Weighted Anderson clusters for the spin-1 Heisenberg J₁–J₃ chain

Each site n ∈ ℤ has a spin Sₙ of length 1 (ħ = 1), and

H = Σₙ [Sₙ·Sₙ₊₁ + 1.5 Sₙ·Sₙ₊₃].

Bound the ground-state energy per site, e, by sharing each coupling among its copies in a finite cluster, equally and then optimally.

Gaps and percentage ranges come from the printed, rounded bounds, and the ranges are rounded outwards (lower ends down, upper ends up).

If the translates of K add up to H, then e is at least K's lowest level. All bounds are verified and rounded outwards. On S₁…S₄, equal shares give

K = (1/3) (S₁·S₂ + S₂·S₃ + S₃·S₄) + (3/2) S₁·S₄.

For total spin 0, with S₁ + S₂ of length 0, 1 or 2, the matrix is [[−4/3, 11√3/9, 0], [11√3/9, −19/12, 11√15/36], [0, 11√15/36, −25/12]]. The sectors of K begin at −3.9973 for total spin 0 (3 multiplets), −3.605 for 1 (6), −2.804 for 2 (6), −0.880 for 3 (3) and 2.5 for 4 (1). The lowest is a root of 36λ³ + 180λ² + 83λ − 245. So e ≥ −3.998.

The lowest multiplet has ⟨S₁·S₂⟩ = −0.93, ⟨S₂·S₃⟩ = −1.84 and ⟨S₃·S₄⟩ = −0.93. To first order, moving part of a positive coupling to a copy with a higher mean raises the level. Optimizing and rounding gives

K = 0.6 S₁·S₂ − 0.2 S₂·S₃ + 0.6 S₃·S₄ + 1.5 S₁·S₄.

The sectors of K begin at −3.752 for total spin 0, −3.7591 for 1, −3.412 for 2, −1.203 for 3 and 2.5 for 4. So e ≥ −3.760. This cluster's −3.753 in the table below uses the shares before rounding.

Matrix-product states of bond dimension χ give e ≤ −2.682 (χ = 2), −2.856 (χ = 4), −2.937 (χ = 8), −2.954 (χ = 16), −2.963 (χ = 32) and −2.964 (χ = 48). The table has each cluster's lower bound with equal shares, that level's total spin, and the bound with optimized shares. A gap is the distance to −2.964 as a fraction of |e| ≈ 2.964.

cluster | states | equal shares | total spin | gap | optimized | gap | time
S₁…S₄ | 81 | −3.998 | 0 | 35% | −3.753 | 27% | 0.01 s
S₁…S₅ | 243 | −3.551 | 1 | 20% | −3.548 | 20% | 0.02 s
S₁…S₆ | 729 | −3.565 | 0 | 20% | −3.548 | 20% | 0.2 s
S₁…S₇ | 2187 | −3.292 | 1 | 11% | −3.146 | 6.1% | 0.3 s
S₁…S₈ | 6561 | −3.278 | 0 | 11% | −3.142 | 6.0% | 2 s
S₁…S₉ | 19683 | −3.174 | 1 | 7.1% | −3.110 | 4.9% | 4 s

So −3.110 ≤ e ≤ −2.964. The lower bound comes from the row S₁…S₉, whose shares are listed below. Optimized, S₁…S₇ already beats the −3.174 of nine spins with equal shares. On S₁…S₇ optimizing gains 0.146. With the rest kept equal, reweighting Sₙ·Sₙ₊₁ alone recovers 14% of the unrounded gain; Sₙ·Sₙ₊₃ alone, 18% (separate gains need not add up).

On S₁…S₉, the rounded shares below, listed from left to right, prove e ≥ −3.110. At the optimum, some state of the lowest level gives all copies of a term one mean. The means are uncertified.

term | copies' means at equal shares | new shares | common mean at the optimum | trial state
Sₙ·Sₙ₊₁ | −1.25, −1.21, −1.06, −0.99, −0.99, −1.06, −1.21, −1.25 | 0, 0, 0.17, 0.33, 0.33, 0.17, 0, 0 | −1.136 | −1.129
Sₙ·Sₙ₊₃ | −1.40, −1.36, −1.34, −1.34, −1.36, −1.40 | 0.25, 0.23, 0.27, 0.27, 0.23, 0.25 | −1.315 | −1.224

The classical energy is −2.5, so fluctuations deepen it by 18.5 to 24.4%. Linear spin-wave theory gives −2.9457, above [−3.110, −2.964].

With coupling J on Sₙ·Sₙ₊₃, the cluster S₁…S₄ has these rounded best shares. The upper bounds use χ ≤ 16.

J | equal-share bound | shares of Sₙ·Sₙ₊₁ | e ≥ | e ≤
0.375 | −2.064 | 0.345, 0.31, 0.345 | −2.063 | −1.696
0.75 | −2.668 | 0.45, 0.1, 0.45 | −2.626 | −2.081
2.25 | −5.408 | 0.6, −0.2, 0.6 | −5.001 | −3.887
3 | −6.854 | 0.6, −0.2, 0.6 | −6.336 | −4.848